Temple's inequality for a linear rotor in an axial field

(a) A linear rotor has H = L² + V with V = −cos θ + 4 cos²θ, in units of its rotational constant. E₀ is its lowest energy with L_z = 2. Enclose E₀ from the mean and variance of H in simple states, with a proved bound on the next level.
(b) As in (a), with V = −4 cos θ + 4 cos²θ.
(c) As in (a), with V = −10 cos θ + 4 cos²θ.

Bounds are rounded outwards (lower ones down, upper ones up), and energy variances are rounded up. Gaps and percentages come from the rounded numbers as printed.

(a) Writing ψ = f(θ) sin²θ e^(2iϕ) turns H into −∇² + V on f, where ∇²f = f″ + 5f′ cot θ, with weight sin⁵θ, and V gains the constant 6. With c = cos θ ∈ [−1, 1] and the constant 6 included, V = 4c² − c + 6.

Let E₁ be the next level in this sector. Without V, level n is n(n + 5). Since
  V − 47/8 = 4c² − c + 1/8 = 2(c − 1/4)² + 2c² ≥ 0
min–max gives E₁ ≥ 6 + 47/8 = 95/8.

If E₁ ≥ ρ, then (H − E₀)(H − ρ) ≥ 0, so a state of mean energy η < ρ and variance σ² gives Temple's bounds η − σ²/(ρ − η) ≤ E₀ ≤ η. Take ρ = 95/8.

For f = 1, (H − 6)f = 4c² − c. Averaging over the normalized measure, ⟨cⁿ⁺²⟩/⟨cⁿ⟩ = (n + 1)/(n + 7) and odd moments vanish, so ⟨c²⟩ = 1/7 and ⟨c⁴⟩ = 1/21. Then
  (f, (H − 6)f) = ⟨4c² − c⟩ = 4/7
  ‖(H − 6)f‖² = ⟨16c⁴ − 8c³ + c²⟩ = 16/21 + 1/7 = 19/21
so η = 6 + 4/7 and σ² = 19/21 − (4/7)² = 85/147. Thus E₀ ≥ 46/7 − (85/147)/(95/8 − 46/7) = 5758/891 > 6.46240.

For f = 1 + c/8 − c²/4, (H − 7)f = −c⁴ + 3c³/4 + 5c²/8 − 3c/8 − 1/2. With ⟨c⁶⟩ = 5/231 and ⟨c⁸⟩ = 5/429 as well,
  ‖f‖² = ⟨c⁴/16 − c³/16 − 31c²/64 + c/4 + 1⟩ = 1/336 − 31/448 + 1 = 1255/1344
  (f, (H − 7)f) = ⟨c⁶/4 − 5c⁵/16 − 17c⁴/16 + 59c³/64 + 45c²/64 − 7c/16 − 1/2⟩ = 5/924 − 17/336 + 45/448 − 1/2 = −6575/14784
  ‖(H − 7)f‖² = ⟨c⁸ − 3c⁷/2 − 11c⁶/16 + 27c⁵/16 + 53c⁴/64 − 39c³/32 − 31c²/64 + 3c/8 + 1/4⟩ = 5/429 − 5/336 + 53/1344 − 31/448 + 1/4 = 10427/48048
so η = 7 + (−6575/14784)/(1255/1344) = 18012/2761 and σ² = (10427/48048)/(1255/1344) − (1315/2761)² < 0.00557. Thus E₀ ≥ 18012/2761 − 0.00557/(95/8 − 18012/2761) > 6.52268.

So 6.52268 ≤ E₀ ≤ 6.52373, a gap of 0.016% of the height above the bottom of the well (6.59). Numerically (uncertified) E₀ ≈ 6.523436. On the same scale the lower bounds 6.46240 and 6.52268 miss it by 0.93% and 0.011%, and the upper bounds 6.57143 and 6.52373 by 0.73% and 0.0045%. With the numerical E₁ ≈ 13.29 for ρ, the last state would give about 6.522900 (uncertified).

(b) With c = cos θ ∈ [−1, 1] and the constant 6 included, V = 4c² − 4c + 6.

Without V, level n is n(n + 5). Since
  V − 5 = 4c² − 4c + 1 = 4(c − 1/2)² ≥ 0
min–max gives E₁ ≥ 6 + 5 = 11.

Take ρ = 11.

For f = 1 + c/2, (H − 6)f = 2c³ + 2c² − c. Averaging over the normalized measure, ⟨cⁿ⁺²⟩/⟨cⁿ⟩ = (n + 1)/(n + 7) and odd moments vanish, so ⟨c²⟩ = 1/7, ⟨c⁴⟩ = 1/21 and ⟨c⁶⟩ = 5/231. Then
  ‖f‖² = ⟨c²/4 + c + 1⟩ = 1/28 + 1 = 29/28
  (f, (H − 6)f) = ⟨c⁴ + 3c³ + 3c²/2 − c⟩ = 1/21 + 3/14 = 11/42
  ‖(H − 6)f‖² = ⟨4c⁶ + 8c⁵ − 4c³ + c²⟩ = 20/231 + 1/7 = 53/231
so η = 6 + (11/42)/(29/28) = 544/87 and σ² = (53/231)/(29/28) − (22/87)² < 0.158. Thus E₀ ≥ 544/87 − 0.158/(11 − 544/87) > 6.2195.

For f = 1 + c/2 − c²/6, (H − 6)f = −2c⁴/3 + 8c³/3 − c²/3 − c + 1/3. With ⟨c⁸⟩ = 5/429 as well,
  ‖f‖² = ⟨c⁴/36 − c³/6 − c²/12 + c + 1⟩ = 1/756 − 1/84 + 1 = 187/189
  (f, (H − 6)f) = ⟨c⁶/9 − 7c⁵/9 + 13c⁴/18 + 8c³/3 − 8c²/9 − 5c/6 + 1/3⟩ = 5/2079 + 13/378 − 8/63 + 1/3 = 337/1386
  ‖(H − 6)f‖² = ⟨4c⁸/9 − 32c⁷/9 + 68c⁶/9 − 4c⁵/9 − 17c⁴/3 + 22c³/9 + 7c²/9 − 2c/3 + 1/9⟩ = 20/3861 + 340/2079 − 17/63 + 1/9 + 1/9 = 1091/9009
so η = 6 + (337/1386)/(187/189) = 25695/4114 and σ² = (1091/9009)/(187/189) − (1011/4114)² < 0.0621. Thus E₀ ≥ 25695/4114 − 0.0621/(11 − 25695/4114) > 6.2326.

So 6.2326 ≤ E₀ ≤ 6.2458, a gap of 0.18% of the height above the bottom of the well (7.24). Numerically (uncertified) E₀ ≈ 6.24193. On the same scale the lower bounds 6.2195 and 6.2326 miss it by 0.31% and 0.13%, and the upper bounds 6.2529 and 6.2458 by 0.15% and 0.053%. With the numerical E₁ ≈ 13.24 for ρ, the last state would give about 6.23687 (uncertified).

(c) With c = cos θ ∈ [−1, 1] and the constant 6 included, V = 4c² − 10c + 6.

Without V, level n is n(n + 5). Since
  V = 4c² − 10c + 6 = (1 − c)(6 − 4c) ≥ 0
min–max gives E₁ ≥ 6.

Take ρ = 6.

For f = 1 + c, (H − 5)f = 4c³ − 6c² − 3c + 1. Averaging over the normalized measure, ⟨cⁿ⁺²⟩/⟨cⁿ⟩ = (n + 1)/(n + 7) and odd moments vanish, so ⟨c²⟩ = 1/7, ⟨c⁴⟩ = 1/21 and ⟨c⁶⟩ = 5/231. Then
  ‖f‖² = ⟨c² + 2c + 1⟩ = 1/7 + 1 = 8/7
  (f, (H − 5)f) = ⟨4c⁴ − 2c³ − 9c² − 2c + 1⟩ = 4/21 − 9/7 + 1 = −2/21
  ‖(H − 5)f‖² = ⟨16c⁶ − 48c⁵ + 12c⁴ + 44c³ − 3c² − 6c + 1⟩ = 80/231 + 4/7 − 3/7 + 1 = 344/231
so η = 5 + (−2/21)/(8/7) = 59/12 and σ² = (344/231)/(8/7) − (1/12)² = 2053/1584. Thus E₀ ≥ 59/12 − (2053/1584)/(6 − 59/12) = 532/143 > 3.72.

So 3.72 ≤ E₀ ≤ 4.92, a gap of 11% of the height above the bottom of the well (10.8). Numerically (uncertified) E₀ ≈ 4.789. On the same scale the lower bound misses it by 9.9%, and the upper by 1.2%. With the numerical E₁ ≈ 12.86 for ρ, this state would give about 4.754 (uncertified).